# Bounds from the two-particle reduced Hamiltonian: 7 electrons in 6 orbitals of CH₂=CHCH₂···H···CH₂OH with H1 1.13 Å from C2 and 1.80 Å from C10

The reacting complex CH₂=CHCH₂···H···CH₂OH, with H1 1.13 Å from C2 and 1.80 Å from C10, in a straight line. Bond lengths in Å: C2–C3 1.49. We keep 7 electrons in 6 localized ROHF/6-31G orbitals of the doublet, and freeze the other 34. Filled in the mean field: 1 = σ(C2–C3), 2 = σ(H1–C2), 3 = p(O). Half filled: 4 = sp(C10). Empty: 5 = σ*(C2–C3), 6 = σ*(H1–C2). Only the repulsion integrals that round to at least 20 millihartree in size are kept, and the mean field of the others is included in h.

H = Σ h_pq E_pq + ½ Σ (pq|rs) (E_pq E_rs − δ_qr E_ps), where E_pq = a†_p↑ a_q↑ + a†_p↓ a_q↓. It is defined by these rounded integrals, in units of 10 millihartree, with h_pq = h_qp and (pq|rs) = (qp|rs) = (rs|pq). Any others are zero.
h11 = −266, h22 = −274, h33 = −222, h44 = −202, h55 = −170, h66 = −186, h12 = −14, h14 = 1, h15 = −18, h16 = 5, h23 = 2, h24 = 5, h25 = −6, h26 = 2, h46 = −11, h56 = −1
(11|11) = 70, (11|22) = 40, (11|33) = 13, (11|44) = 19, (11|55) = 64, (11|66) = 40, (22|22) = 65, (22|33) = 19, (22|44) = 31, (22|55) = 41, (22|66) = 62, (33|33) = 73, (33|44) = 35, (33|55) = 13, (33|66) = 20, (44|44) = 55, (44|55) = 20, (44|66) = 33, (55|55) = 63, (55|66) = 41, (66|66) = 63
(12|12) = 2, (15|15) = 15, (16|16) = 2, (24|24) = 3, (25|25) = 2, (26|26) = 15, (34|34) = 4, (46|46) = 4, (56|56) = 2
(11|12) = 2, (11|24) = −5, (11|25) = 3, (11|26) = −8, (11|46) = 6, (22|12) = 2, (22|15) = 9, (22|16) = −2, (22|24) = −6, (22|26) = 3, (22|34) = −3, (22|46) = 5, (33|24) = 3, (33|26) = 2, (33|34) = 9, (33|46) = −4, (44|15) = 2, (44|24) = 6, (44|26) = 4, (44|34) = −4, (44|46) = −7, (55|24) = −6, (55|25) = 2, (55|26) = −9, (55|46) = 6, (66|12) = 2, (66|15) = 9, (66|16) = −2, (66|24) = −4, (66|26) = 5, (66|34) = −3, (66|46) = 5
(12|16) = −2, (12|25) = 2, (15|24) = −2, (15|26) = −4, (15|46) = 2, (16|56) = 2, (24|26) = 3, (24|46) = −3, (25|56) = −2, (26|46) = −2

Proved bounds are rounded outwards, and the gaps between them come from the printed numbers. Means, estimates and other approximate numbers below are rounded one at a time, so a list of them can miss its exact total in the last digit, and one that shows as zero may just be small. The bounds and gains that are used to compare choices come from unrounded coefficients, so a proof with rounded ones can differ from them. Choices that are combined are tuned again together, so their gains do not simply add.

The aim is to bound the lowest energy E of 7 electrons from below, with a proof that diagonalizes only a two-particle matrix.

## A trial state

H is small enough to diagonalize numerically, so we use the ground state and its energy to choose a short trial state, allowing up to nine configurations and 36 determinants in all. For an upper bound, mix these configurations, where |2↑2↓0↑⟩ means a†_1↑ a†_1↓ a†_2↑ a†_3↑ a†_3↓ a†_4↓ a†_6↑ acting on the vacuum, and so on:
φ1 = |222↑00⟩
φ2 = |202↑02⟩
φ3 = |022↑20⟩
φ4 = |↑↑2↑↓↓⟩ − |↑↓2↑↓↑⟩ − |↓↑2↑↑↓⟩ + |↓↓2↑↑↑⟩
φ5 = |2↑2↑0↓⟩ − 2|2↑2↓0↑⟩ + |2↓2↑0↑⟩
φ6 = |20220↑⟩
φ7 = |↑↑22↓0⟩ − |↓↑22↑0⟩
φ8 = |↑220↓↑⟩ − |↓220↑↑⟩
The determinant |222↑00⟩ has the energy −2·266 − 2·274 − 2·222 − 202 + 70 + 65 + 73 + 4·40 + 4·13 + 2·19 + 4·19 + 2·31 + 2·35 − 2·2 − 3 − 4 = −1071. By the Slater–Condon rules, the lower triangle of ⟨φi|H + 1071|φj⟩ is
φ1: 0
φ2: 15, 181
φ3: 15, 0, 191
φ4: 16, 16, 16, 846
φ5: 9, −9, 0, 0, 483
φ6: −3, 9, 0, −4, −15, 143
φ7: −4, 0, −4, 12, −12, 8, 316
φ8: 4, 0, 4, −12, 12, 0, −6, 376
Take ψ = 100 φ1 − 8 φ2 − 8 φ3 − 2 φ4 − 2 φ5 + 2 φ6 + φ7 − φ8. Then ⟨ψ|H + 1071|ψ⟩ = −29640 and ⟨ψ|ψ⟩ = 10176, so E ≤ −1071 − 29640/10176 ≤ −1073.91.

## Putting every pair in the lowest pair state

Each of N particles belongs to N − 1 pairs, so H is the sum over all pairs of M/(N − 1), where M = h(1) + h(2) + (N − 1) v(1, 2) is Coleman's reduced Hamiltonian for two particles, and v is the repulsion. If M's lowest eigenvalue is m, then M − m is a sum of projectors on pair states, each of which contributes the square of an operator that removes a pair. There are N(N − 1)/2 pairs, so E ≥ N m/2.

Write s12 for the singlet pair state of orbitals 1 and 2, t12 for their triplets, and so on. The diagonal of M is 2 h_pp + (N − 1)(pp|pp) for s_pp, and h_pp + h_qq + (N − 1)((pp|qq) ± (pq|pq)) for s_pq and t_pq. All eigenvalues below include the off-diagonal elements too, and were bounded in exact arithmetic.

With N = 7 electrons, the diagonal is
s11 −112, s12 −288, s13 −410, s14 −354, s15 38, s16 −200, s22 −158, s23 −382, s24 −272, s25 −186, s26 2, s33 −6, s34 −190, s35 −314, s36 −288, s44 −74, s45 −252, s46 −166, s55 38, s56 −98, s66 6
t12 −312, t13 −410, t14 −354, t15 −142, t16 −224, t23 −382, t24 −308, t25 −210, t26 −178, t34 −238, t35 −314, t36 −288, t45 −252, t46 −214, t56 −122
Its lowest singlet and triplet eigenvalues are at least −421.35 and −421.57, so E ≥ −3.5·421.57 = −1475.495.

The same can be done with the 5 holes. The completely filled state has the energy −385. Holes repel each other as electrons do, and their one-particle matrix is minus the Fock matrix of that state, h′_pq = −h_pq − Σ_r (2 (pq|rr) − (pr|rq)):
h′11 = −137, h′22 = −155, h′33 = −47, h′44 = −118, h′55 = −232, h′66 = −246, h′12 = 6, h′14 = −1, h′15 = −18, h′16 = 1, h′23 = −2, h′24 = 17, h′25 = −2, h′26 = 5, h′34 = 7, h′46 = −10, h′56 = 1

With N = 5 holes, the diagonal is
s11 6, s12 −124, s13 −132, s14 −179, s15 −53, s16 −215, s22 −50, s23 −126, s24 −137, s25 −215, s26 −93, s33 198, s34 −9, s35 −227, s36 −213, s44 −16, s45 −270, s46 −216, s55 −212, s56 −306, s66 −240
t12 −140, t13 −132, t14 −179, t15 −173, t16 −231, t23 −126, t24 −161, t25 −231, t26 −213, t34 −41, t35 −227, t36 −213, t45 −270, t46 −248, t56 −322
Its lowest singlet and triplet eigenvalues are at least −326.1 and −331.24, so E ≥ −385 − 2.5·331.24 = −1213.1.

Holes do better, so go on with holes. The bound is still about 139.2 below the upper bound.

## Limits on how the pairs can be distributed

From now on let s12 and t12 also stand for the mean numbers of hole pairs in those states, and n1 for the mean number of holes in orbital 1. Counting pairs gives 4 n1 = 2 s11 + Σ_q (s1q + t1q), over q ≠ 1. The bound lets all 10 pairs sit in one state, which fermions can't do. None of these quantities can be negative:
- 4 − Σ s, summed over all singlet states, which is half the excess of the total spin squared over its least value.
- 1 − n_p + s_pp, 2 − n_p − n_q + 2 s_pq and 6 − 3 n_p − 3 n_q + 2 t_pq, from squaring the operators that add a pair of holes (the D condition).
- n_p − 2 s_pp, n_p + s_pq − t_pq and 3 n_p − 3 s_pq − t_pq, from squaring the operators that flip a spin in p, or move a particle from p to q without or with a spin matrix (the G condition).
Subtracting any positive multiples of them from H only lowers it, and changes only the diagonal of M and a constant. Subtracting x s_pq or x t_pq lowers that element by 4x, and subtracting x n_p lowers each element by x for each of its particles in p.

Optimizing all 103 quantities together shows that they could raise the bound to about −1129.75 (computed, not proved), and we look for a short proof that comes close to that. We add a few quantities at a time, and stop when the rest would close little of the gap to the upper bound.

## Round 1

The bound so far would be reached by about these numbers of pairs, after sharing out any under 0.1 among the rest:
t25 = 0.37, t45 = 0.39, t56 = 9.24
They imply n ≈ (0.00, 0.09, 0.00, 0.10, 2.50, 2.31), against (0.01, 0.02, 0.00, 1.00, 1.99, 1.98) in ψ. That puts more than two holes in orbitals 5 and 6. By itself a quantity can help only if it is negative for these numbers, and it can be used most heavily if it is nearly zero in ψ. Each table has a selection of the quantities not yet subtracted. Of those that are clearly negative, it has up to seven that are most negative compared with their effect on M, and any with Σ s. Of those that are clearly positive, it has the one that is smallest in ψ. The last column is what each quantity would add alone, with the best multiples (computed, not proved).

| quantity | for these numbers | in ψ | gain |
| --- | --- | --- | --- |
| 4 − Σ s | 4.00 | 0.00 | 0.0 |
| 1 − n5 + s55 | −1.50 | 0.01 | 49.7 |
| 1 − n6 + s66 | −1.31 | 0.01 | 27.4 |
| 6 − 3 n1 − 3 n5 + 2 t15 | −1.50 | 0.00 | 27.3 |
| 2 − n5 − n6 + 2 s56 | −2.81 | 0.00 | 2.1 |
| n5 + s56 − t56 | −6.74 | 0.02 | 4.9 |
| n6 + s56 − t56 | −6.93 | 0.01 | 5.0 |
| 3 n6 − 3 s56 − t56 | −2.31 | 0.04 | 20.6 |

Optimizing these together, and leaving out those that add little, leads us to subtract
8(4 − Σ s) + 27.5(1 − n5 + s55) + 10.1(n5 + s56 − t56) + 5(3 n6 − 3 s56 − t56)

This leaves the constant 59.5 to pay, and the diagonal of M becomes
s11 38, s12 −92, s13 −100, s14 −147, s15 −3.6, s16 −198, s22 −18, s23 −94, s24 −105, s25 −165.6, s26 −76, s33 230, s34 23, s35 −177.6, s36 −196, s44 16, s45 −220.6, s46 −199, s55 −255.2, s56 −252, s66 −238
t12 −140, t13 −132, t14 −179, t15 −155.6, t16 −246, t23 −126, t24 −161, t25 −213.6, t26 −228, t34 −41, t35 −209.6, t36 −228, t45 −252.6, t46 −263, t56 −259.2
Its lowest singlet and triplet eigenvalues are at least −276.33 and −276.32, so E ≥ −385 − 2.5·276.33 − 59.5 = −1135.325.

## Where the slack is

As we saw, all the quantities together give about −1129.75. They only change the diagonal of M. The full D, Q and G conditions, whose squares also mix different orbitals, would give about −1074.39 with the same limit on the spin (both computed, not proved).

The lower bound is at most 61.42 below the upper bound. Evaluating each nonnegative part in ψ shows where that slack lies.

| part | slack |
| --- | --- |
| 8(4 − Σ s) | 0.00 |
| 27.5(1 − n5 + s55) | 0.17 |
| 10.1(n5 + s56 − t56) | 0.16 |
| 5(3 n6 − 3 s56 − t56) | 0.20 |
| the pairs above the lowest eigenvalue of M | 60.87 |
| rounding of the total and of the rows above | 0.02 |

## Result

So, rounding outwards, −1135.33 ≤ E ≤ −1073.91 is proved for this Hamiltonian. The window is 61.42 wide (about 614 millihartree). Diagonalizing in floating point gives E ≈ −1074.10, which isn't part of the proof.

# The same method for one C=N bond and one unpaired electron of the methyleneamidogen radical with its C–N bond stretched to 1.35 Å

The methyleneamidogen radical (CH₂N, SMILES C=[N]), with its C–N bond stretched from 1.21 to 1.35 Å. It lies in the yz plane. We keep 5 electrons in 5 localized ROHF/6-31G orbitals of the doublet, and freeze the other 10. Filled in the mean field: 1 = σ(C–N), 2 = πx(C–N). Half filled: 3 = py(N). Empty: 4 = πx*(C–N), 5 = σ*(C–N).

H = Σ h_pq E_pq + ½ Σ (pq|rs) (E_pq E_rs − δ_qr E_ps), where E_pq = a†_p↑ a_q↑ + a†_p↓ a_q↓. It is defined by these rounded integrals, in units of 10 millihartree, with h_pq = h_qp and (pq|rs) = (qp|rs) = (rs|pq). Any others are zero.
h11 = −334, h22 = −239, h33 = −248, h44 = −217, h55 = −208, h15 = 23, h24 = 25
(11|11) = 79, (11|22) = 54, (11|33) = 56, (11|44) = 54, (11|55) = 70, (22|22) = 48, (22|33) = 47, (22|44) = 49, (22|55) = 52, (33|33) = 66, (33|44) = 48, (33|55) = 54, (44|44) = 53, (44|55) = 54, (55|55) = 68
(12|12) = 6, (13|13) = 5, (14|14) = 3, (15|15) = 17, (23|23) = 2, (24|24) = 16, (25|25) = 3, (34|34) = 2, (35|35) = 3, (45|45) = 4
(11|15) = −5, (11|24) = −4, (22|15) = −3, (22|24) = −4, (33|15) = −14, (33|24) = −15, (44|15) = −2, (44|24) = −2, (55|15) = −4, (55|24) = −3
(12|45) = 4, (13|35) = −3, (14|25) = 3, (15|24) = 13, (23|34) = −2

The aim is to bound the lowest energy E of 5 electrons from below, with a proof that diagonalizes only a two-particle matrix.

## A trial state

H is small enough to diagonalize numerically, so we use the ground state and its energy to choose a short trial state, allowing up to nine configurations and 36 determinants in all. For an upper bound, mix these configurations, where |2↑↓↑0⟩ means a†_1↑ a†_1↓ a†_2↑ a†_3↓ a†_4↑ acting on the vacuum, and so on:
φ1 = |22↑00⟩
φ2 = |20↑20⟩
φ3 = |↑↑↑↓↓⟩ − 2|↑↓↑↑↓⟩ + |↑↓↑↓↑⟩ + |↓↑↑↑↓⟩ − 2|↓↑↑↓↑⟩ + |↓↓↑↑↑⟩
φ4 = |02↑02⟩
φ5 = |2↑↑↓0⟩ − 2|2↑↓↑0⟩ + |2↓↑↑0⟩
φ6 = |↑2↑0↓⟩ − 2|↑2↓0↑⟩ + |↓2↑0↑⟩
φ7 = |00↑22⟩
The determinant |22↑00⟩ has the energy −2·334 − 2·239 − 248 + 79 + 48 + 4·54 + 2·56 + 2·47 − 2·6 − 5 − 2 = −864. By the Slater–Condon rules, the lower triangle of ⟨φi|H + 864|φj⟩ is
φ1: 0
φ2: 16, 57
φ3: 78, 54, 1986
φ4: 17, 0, 54, 237
φ5: 6, −6, −9, 0, 90
φ6: 9, 0, −6, −9, −24, 636
φ7: 0, 17, 78, 16, 0, 0, 294
Take ψ = 100 φ1 − 23 φ2 − 3 φ3 − 6 φ4 − 6 φ5 − 2 φ6 + 2 φ7. Then ⟨ψ|H + 864|ψ⟩ = −84413 and ⟨ψ|ψ⟩ = 10917, so E ≤ −864 − 84413/10917 ≤ −871.73.

## Putting every pair in the lowest pair state

All eigenvalues below include the off-diagonal elements too, and were bounded in exact arithmetic.

With N = 5 electrons, the diagonal is
s11 −352, s12 −333, s13 −338, s14 −323, s15 −194, s22 −286, s23 −291, s24 −196, s25 −227, s33 −232, s34 −265, s35 −228, s44 −222, s45 −193, s55 −144
t12 −381, t13 −378, t14 −347, t15 −330, t23 −307, t24 −324, t25 −251, t34 −281, t35 −252, t45 −225
Its lowest singlet and triplet eigenvalues are at least −378.35 and −391.41, so E ≥ −2.5·391.41 = −978.525.

The same can be done with the 5 holes. The completely filled state has the energy −148. Holes repel each other as electrons do, and their one-particle matrix is minus the Fock matrix of that state, h′_pq = −h_pq − Σ_r (2 (pq|rr) − (pr|rq)):
h′11 = −182, h′22 = −186, h′33 = −216, h′44 = −221, h′55 = −293, h′15 = 21, h′24 = 23

With N = 5 holes, the diagonal is
s11 −48, s12 −128, s13 −154, s14 −175, s15 −127, s22 −180, s23 −206, s24 −147, s25 −259, s33 −168, s34 −237, s35 −281, s44 −230, s45 −282, s55 −314
t12 −176, t13 −194, t14 −199, t15 −263, t23 −222, t24 −275, t25 −283, t34 −253, t35 −305, t45 −314
Its lowest singlet and triplet eigenvalues are at least −332.55 and −326.52, so E ≥ −148 − 2.5·332.55 = −979.375.

Electrons do better, so go on with electrons. The bound is still about 106.8 below the upper bound.

## Limits on how the pairs can be distributed

From now on let s12 and t12 also stand for the mean numbers of electron pairs in those states, and n1 for the mean number of electrons in orbital 1. Counting pairs gives 4 n1 = 2 s11 + Σ_q (s1q + t1q), over q ≠ 1. None of these quantities can be negative:
- 4 − Σ s, summed over all singlet states, which is half the excess of the total spin squared over its least value.
- 1 − n_p + s_pp, 2 − n_p − n_q + 2 s_pq and 6 − 3 n_p − 3 n_q + 2 t_pq, from squaring the operators that add a pair of electrons (the Q condition).
- n_p − 2 s_pp, n_p + s_pq − t_pq and 3 n_p − 3 s_pq − t_pq, from squaring the operators that flip a spin in p, or move a particle from p to q without or with a spin matrix (the G condition).
Subtracting x s_pq or x t_pq lowers that element by 4x, and subtracting x n_p lowers each element by x for each of its particles in p.

Optimizing all 71 quantities together shows that they could raise the bound to about −911.54 (computed, not proved), and we look for a short proof that comes close to that.

## Round 1

The bound so far would be reached by about these numbers of pairs, after sharing out any under 0.1 among the rest:
t12 = 9.5, t45 = 0.5
They imply n ≈ (2.38, 2.38, 0.00, 0.13, 0.13), against (1.98, 1.87, 1.00, 0.13, 0.02) in ψ. That puts more than two electrons in orbitals 1 and 2. The last column is what each quantity would add alone, with the best multiples (computed, not proved).

| quantity | for these numbers | in ψ | gain |
| --- | --- | --- | --- |
| 4 − Σ s | 4.00 | 0.00 | 0.0 |
| 1 − n1 + s11 | −1.38 | 0.00 | 6.6 |
| 1 − n2 + s22 | −1.38 | 0.05 | 14.3 |
| 2 − n1 − n2 + 2 s12 | −2.75 | 0.02 | 12.6 |
| n1 + s12 − t12 | −7.13 | 0.13 | 18.5 |
| 3 n1 − 3 s12 − t12 | −2.38 | 0.36 | 4.8 |
| n2 + s12 − t12 | −7.13 | 0.02 | 25.0 |
| 3 n2 − 3 s12 − t12 | −2.38 | 0.03 | 17.8 |

Optimizing these together, and leaving out those that add little, leads us to subtract
3.3(1 − n1 + s11) + 15.4(2 − n1 − n2 + 2 s12) + 9.3(3 n2 − 3 s12 − t12)

This leaves the constant 34.1 to pay, and the diagonal of M becomes
s11 −327.8, s12 −338.4, s13 −319.3, s14 −304.3, s15 −175.3, s22 −311, s23 −303.5, s24 −208.5, s25 −239.5, s33 −232, s34 −265, s35 −228, s44 −222, s45 −193, s55 −144
t12 −337.6, t13 −359.3, t14 −328.3, t15 −311.3, t23 −319.5, t24 −336.5, t25 −263.5, t34 −281, t35 −252, t45 −225
Its lowest singlet and triplet eigenvalues are at least −363.25 and −363.27, so E ≥ −2.5·363.27 − 34.1 = −942.275.

## Round 2

The bound so far would be reached by about these numbers of pairs, after sharing out any under 0.1 among the rest:
s11 = 1.55, s12 = 0.54, s22 = 0.82, s44 = 0.12, s55 = 0.13, t13 = 6.6, t35 = 0.24
They imply n ≈ (2.56, 0.55, 1.71, 0.06, 0.13).

| quantity | for these numbers | in ψ | gain |
| --- | --- | --- | --- |
| 4 − Σ s | 0.84 | 0.00 | 0.0 |
| 1 − n3 + s33 | −0.71 | 0.00 | 5.0 |
| 6 − 3 n1 − 3 n2 + 2 t12 | −3.32 | 0.01 | 12.6 |
| 2 − n1 − n3 + 2 s13 | −2.27 | 0.01 | 8.1 |
| n1 + s13 − t13 | −4.04 | 0.99 | 7.0 |
| n3 + s13 − t13 | −4.89 | 0.01 | 12.7 |
| 6 − 3 n1 − 3 n4 + 2 t14 | −1.86 | 0.05 | 7.4 |
| 6 − 3 n1 − 3 n5 + 2 t15 | −2.06 | 0.01 | 17.5 |

Optimizing these together with the ones subtracted earlier, and leaving out those that add little, leads us to subtract, in all,
4.8(4 − Σ s) + 3(1 − n1 + s11) + 19(2 − n1 − n2 + 2 s12) + 11.8(3 n2 − 3 s12 − t12) + 6(n3 + s13 − t13)

This leaves the constant 60.2 to pay, and the diagonal of M becomes
s11 −300.8, s12 −318.6, s13 −326.8, s14 −281.8, s15 −152.8, s22 −299.6, s23 −294.2, s24 −193.2, s25 −224.2, s33 −224.8, s34 −251.8, s35 −214.8, s44 −202.8, s45 −173.8, s55 −124.8
t12 −328.2, t13 −338, t14 −325, t15 −308, t23 −329.4, t24 −340.4, t25 −267.4, t34 −287, t35 −258, t45 −225
Its lowest singlet and triplet eigenvalues are at least −343.45 and −343.43, so E ≥ −2.5·343.45 − 60.2 = −918.825.

## Round 3

The bound so far would be reached by about these numbers of pairs, after sharing out any under 0.1 among the rest:
s11 = 1.16, s12 = 0.9, s22 = 1.5, s44 = 0.25, s45 = 0.13, t12 = 2.26, t14 = 3.2, t25 = 0.47, t45 = 0.13
They imply n ≈ (2.17, 1.66, 0.00, 0.99, 0.18).

| quantity | for these numbers | in ψ | gain |
| --- | --- | --- | --- |
| n2 − 2 s22 | −1.34 | 0.03 | 1.9 |
| 1 − n3 + s33 | 1.00 | 0.00 | 0.0 |
| 6 − 3 n1 − 3 n2 + 2 t12 | −0.96 | 0.01 | 0.2 |
| 2 − n1 − n4 + 2 s14 | −1.16 | 0.01 | 1.6 |
| n1 + s14 − t14 | −1.03 | 1.85 | 0.2 |
| n4 + s14 − t14 | −2.21 | 0.00 | 0.9 |
| 6 − 3 n1 − 3 n5 + 2 t15 | −1.06 | 0.01 | 0.8 |
| 6 − 3 n2 − 3 n4 + 2 t24 | −1.94 | 0.04 | 0.5 |

Optimizing these together with the ones subtracted earlier, and leaving out those that add little, leads us to subtract, in all,
1.4(1 − n1 + s11) + 3.9(n2 − 2 s22) + 15.2(2 − n1 − n2 + 2 s12) + 10.8(3 n2 − 3 s12 − t12) + 3.5(n3 + s13 − t13) + 0.6(2 − n1 − n4 + 2 s14) + 3.2(6 − 3 n1 − 3 n5 + 2 t15)

This leaves the constant 52.2 to pay, and the diagonal of M becomes
s11 −304, s12 −319.3, s13 −328.7, s14 −300.4, s15 −157.6, s22 −297, s23 −315.6, s24 −216.5, s25 −238.5, s33 −239, s34 −267.9, s35 −221.9, s44 −220.8, s45 −182.8, s55 −124.8
t12 −332.1, t13 −340.7, t14 −319.6, t15 −319.2, t23 −331.6, t24 −344.5, t25 −262.5, t34 −283.9, t35 −245.9, t45 −214.8
Its lowest singlet and triplet eigenvalues are at least −345.19 and −345.2, so E ≥ −2.5·345.2 − 52.2 = −915.2.

## Where the slack is

As we saw, all the quantities together give about −911.54. They only change the diagonal of M. The full D, Q and G conditions, whose squares also mix different orbitals, would give about −872.93 with the same limit on the spin (both computed, not proved).

The lower bound is at most 43.47 below the upper bound.

| part | slack |
| --- | --- |
| 1.4(1 − n1 + s11) | 0.01 |
| 3.9(n2 − 2 s22) | 0.12 |
| 15.2(2 − n1 − n2 + 2 s12) | 0.24 |
| 10.8(3 n2 − 3 s12 − t12) | 0.34 |
| 3.5(n3 + s13 − t13) | 0.04 |
| 0.6(2 − n1 − n4 + 2 s14) | 0.01 |
| 3.2(6 − 3 n1 − 3 n5 + 2 t15) | 0.03 |
| the pairs above the lowest eigenvalue of M | 42.69 |
| rounding of the total and of the rows above | −0.01 |

## Result

So −915.20 ≤ E ≤ −871.73 is proved for this Hamiltonian. The window is 43.47 wide (about 435 millihartree). Diagonalizing in floating point gives E ≈ −871.94, which isn't part of the proof.